Intermediate Hamiltonians for a Coulomb potential with an exponential core

In the continuum in three dimensions, H = −½∇² + V(r) in atomic units, with V(r) = −1/r + 10e^(−2r). Bound the lowest level E with ℓ = 2 and with ℓ = 3, by splitting off a solvable Coulomb Hamiltonian H₀ and projecting the rest on N functions. Errors, in brackets, are relative to the binding energy.

Bounds are rounded outwards (lower ones down, upper ones up), and the Sturmians' κ and Z in the safe direction. Errors come from the printed numbers.

Write H = H₀ + W with W > 0. By Cauchy–Schwarz, W ≥ Σ|i⟩(B⁻¹)ᵢⱼ⟨j| for any N functions, where Bᵢⱼ = ⟨i|1/W|j⟩. Bazley takes H₀'s lowest eigenstates, so the levels are bounded below by those of an N×N matrix, but capped at the first level of H₀ that is left out. Ritz's upper bound uses ⟨i|W|j⟩ in place of B⁻¹. Integrals and eigenvalues are enclosed in interval arithmetic, and errors are measured from the middle of a validated node count's interval. The tables give that matrix's lowest eigenvalue, the cap, and the resulting bounds.

For ℓ = 2, −0.05506373 < E < −0.05506372, and the next level is between −0.030977 and −0.030976. The base potential −1.05/r leaves W = 0.05/r + 10e^(−2r). H₀'s levels begin −49/800, −441/12800 and −0.02205, and its first two reduced radial functions are r³e^(−7r/20) and (1 − 7r/80)r³e^(−21r/80). In the first, ⟨1/W⟩ ≈ 198.7618, whose inverse 0.00503115 replaces ⟨W⟩ ≈ 0.00662063. For N = 2, with normalized functions, B ≈ [[198.7618, −65.32395], [−65.32395, 399.3738]] and B⁻¹ ≈ [[0.00531697, 0.000869675], [0.000869675, 0.00264617]].
N | matrix's lowest | cap | lower | Ritz | lower, next level
1 | −0.05622 | −441/12800 | −0.0563 (2.2%) | −0.05462 (0.81%) | −0.0345 (11%)
2 | −0.055964 | −0.02205 | −0.05597 (1.6%) | −0.05480 (0.48%) | −0.03178 (2.6%)
3 | −0.055884 | −49/3200 | −0.05589 (1.5%) | −0.05483 (0.42%) | −0.03162 (2.1%)
4 | −0.055846 | −9/800 | −0.05585 (1.4%) | −0.05485 (0.39%) | −0.03156 (1.9%)
6 | −0.055811 | −49/7200 | −0.05582 (1.4%) | −0.05486 (0.37%) | −0.03151 (1.7%)

The deeper base −2.9/r, tuned for N = 6, has the levels −841/1800, −841/3200 and −0.1682. In its lowest state, ⟨1/W⟩ ≈ 1.846433, whose inverse 0.541585 replaces ⟨W⟩ ≈ 0.681536. For N = 2, with normalized functions, B ≈ [[1.846433, −0.6463350], [−0.6463350, 3.791335]] and B⁻¹ ≈ [[0.575955, 0.0981870], [0.0981870, 0.280498]].
N | matrix's lowest | cap | lower | Ritz | lower, next level
1 | 0.0744 | −841/3200 | −0.263 (378%) | 0.215 (490%) | −0.263 (749%)
2 | −0.04502 | −0.1682 | −0.169 (207%) | −0.0396 (28%) | −0.169 (446%)
3 | −0.054685 | −841/7200 | −0.1169 (112%) | −0.05430 (1.4%) | −0.1169 (277%)
4 | −0.05507218 | −841/9800 | −0.0859 (56%) | −0.055044 (0.036%) | −0.0859 (177%)
6 | −0.0550734002 | −841/16200 | −0.0550735 (0.018%) | −0.055046 (0.032%) | −0.0520 (68%)
The cap sets the lower bound on E at N = 1, 2, 3 and 4.

Bound Coulomb states are not complete, but the Sturmians Sₙ, which are r³ e^(−κr) times Laguerre polynomials orthonormal in the weight 1/r, are. With a base −Z/r, they make H₀ + ½κ² diagonal, with entries κ(n + 3) − Z for n = 0, 1, …. Projecting W on Sₙ/r then proves E ≥ −½κ² if that diagonal plus B⁻¹ is positive, and no omitted entry is negative. Any Z ≥ 1 keeps W positive, and Z is taken about as large as the omitted entries allow. The Ritz column uses its own κ, at which −½κ² is its result. For N = 1, κ = 0.33217 and Z = 1.32 give the entries −0.32349 and 0.00868, and B⁻¹ ≈ 0.3234934 lifts the first to 3.4×10⁻⁶. For N = 2, κ = 0.332 and Z = 1.65 give the entries −0.654, −0.322 and 0.01. Then B ≈ [[1.5288406, −0.016099332], [−0.016099332, 1.5108465]], and the sum [[0.0001638, 0.006971], [0.006971, 0.3400]] has determinant 7.1×10⁻⁶.
N | κ | Z | lower | Sturmian Ritz | time
1 | 0.33217 | 1.32 | −0.05517 (0.19%) | −0.05495 (0.21%) | 50 ms
2 | 0.332 | 1.65 | −0.055112 (0.088%) | −0.054985 (0.14%) | 0.1 s
3 | 0.33192 | 1.99 | −0.055086 (0.040%) | −0.055009 (0.099%) | 0.2 s
4 | 0.331889 | 2.3 | −0.055076 (0.022%) | −0.055025 (0.070%) | 0.3 s
6 | 0.3318639 | 2.9 | −0.0550669 (0.0058%) | −0.055049 (0.027%) | 0.5 s
From below, six Sturmians beat the best result with six bound states.

For ℓ = 3, −0.031245106 < E < −0.031245105, and the next level is between −0.019996 and −0.019995. With the base −1.05/r, H₀'s levels begin −441/12800, −0.02205 and −49/3200, and its first two reduced radial functions are r⁴e^(−21r/80) and (1 − 21r/400)r⁴e^(−21r/100). In the first, ⟨1/W⟩ ≈ 342.8265, whose inverse 0.00291693 replaces ⟨W⟩ ≈ 0.00328851. For N = 2, with normalized functions, B ≈ [[342.827, −101.288], [−101.288, 599.976]] and B⁻¹ ≈ [[0.00307005, 0.000518286], [0.000518286, 0.00175423]].
N | matrix's lowest | cap | lower | Ritz | lower, next level
1 | −0.031536 | −0.02205 | −0.03154 (0.94%) | −0.031164 (0.26%) | −0.0221 (11%)
2 | −0.031407 | −49/3200 | −0.03141 (0.53%) | −0.031220 (0.080%) | −0.02028 (1.4%)
3 | −0.031369 | −9/800 | −0.03137 (0.40%) | −0.031229 (0.052%) | −0.02017 (0.87%)
4 | −0.031351 | −441/51200 | −0.03136 (0.37%) | −0.031233 (0.039%) | −0.02014 (0.72%)
6 | −0.0313356 | −0.0055125 | −0.031336 (0.29%) | −0.0312359 (0.029%) | −0.02011 (0.57%)

The deeper base −2.4/r, tuned for N = 6, has the levels −0.18, −0.1152 and −0.08. In its lowest state, ⟨1/W⟩ ≈ 5.35096, whose inverse 0.186882 replaces ⟨W⟩ ≈ 0.211466. For N = 2, with normalized functions, B ≈ [[5.350960, −1.587156], [−1.587156, 9.370973]] and B⁻¹ ≈ [[0.196767, 0.0333264], [0.0333264, 0.112357]].
N | matrix's lowest | cap | lower | Ritz | lower, next level
1 | 0.00688 | −0.1152 | −0.1152 (269%) | 0.0315 (201%) | −0.1152 (476%)
2 | −0.02778 | −0.08 | −0.0800 (156%) | −0.0259 (17%) | −0.0800 (300%)
3 | −0.031122 | −72/1225 | −0.0588 (88%) | −0.03100 (0.78%) | −0.0588 (194%)
4 | −0.031245765 | −0.045 | −0.0450 (44%) | −0.0312429 (0.0071%) | −0.0450 (125%)
6 | −0.031246061 | −0.0288 | −0.03124607 (0.0031%) | −0.0312436 (0.0048%) | −0.0288 (44%)
The cap sets the lower bound on E at N = 1, 2, 3 and 4.

With Sturmians, the entries are κ(n + 4) − Z. For N = 1, κ = 0.2499837 and Z = 1.24 give the entries −0.2400652 and 0.0099185, and B⁻¹ ≈ 0.2400653 lifts the first to 1.0×10⁻⁷. For N = 2, κ = 0.2499822 and Z = 1.49 give the entries −0.4900712, −0.240089 and 0.0098932. Then B ≈ [[2.04051926, −0.000642146616], [−0.000642146616, 2.03941574]], and the sum [[1.85×10⁻⁷, 0.000154], [0.000154, 0.250]] has determinant 2.3×10⁻⁸.
N | κ | Z | lower | Sturmian Ritz | time
1 | 0.2499837 | 1.24 | −0.03124593 (0.0026%) | −0.03124487 (0.00075%) | 40 ms
2 | 0.2499822 | 1.49 | −0.03124556 (0.0015%) | −0.03124488 (0.00072%) | 0.1 s
3 | 0.2499816 | 1.74 | −0.03124541 (0.00097%) | −0.03124489 (0.00069%) | 0.2 s
From below, one Sturmian beats the best result with six bound states.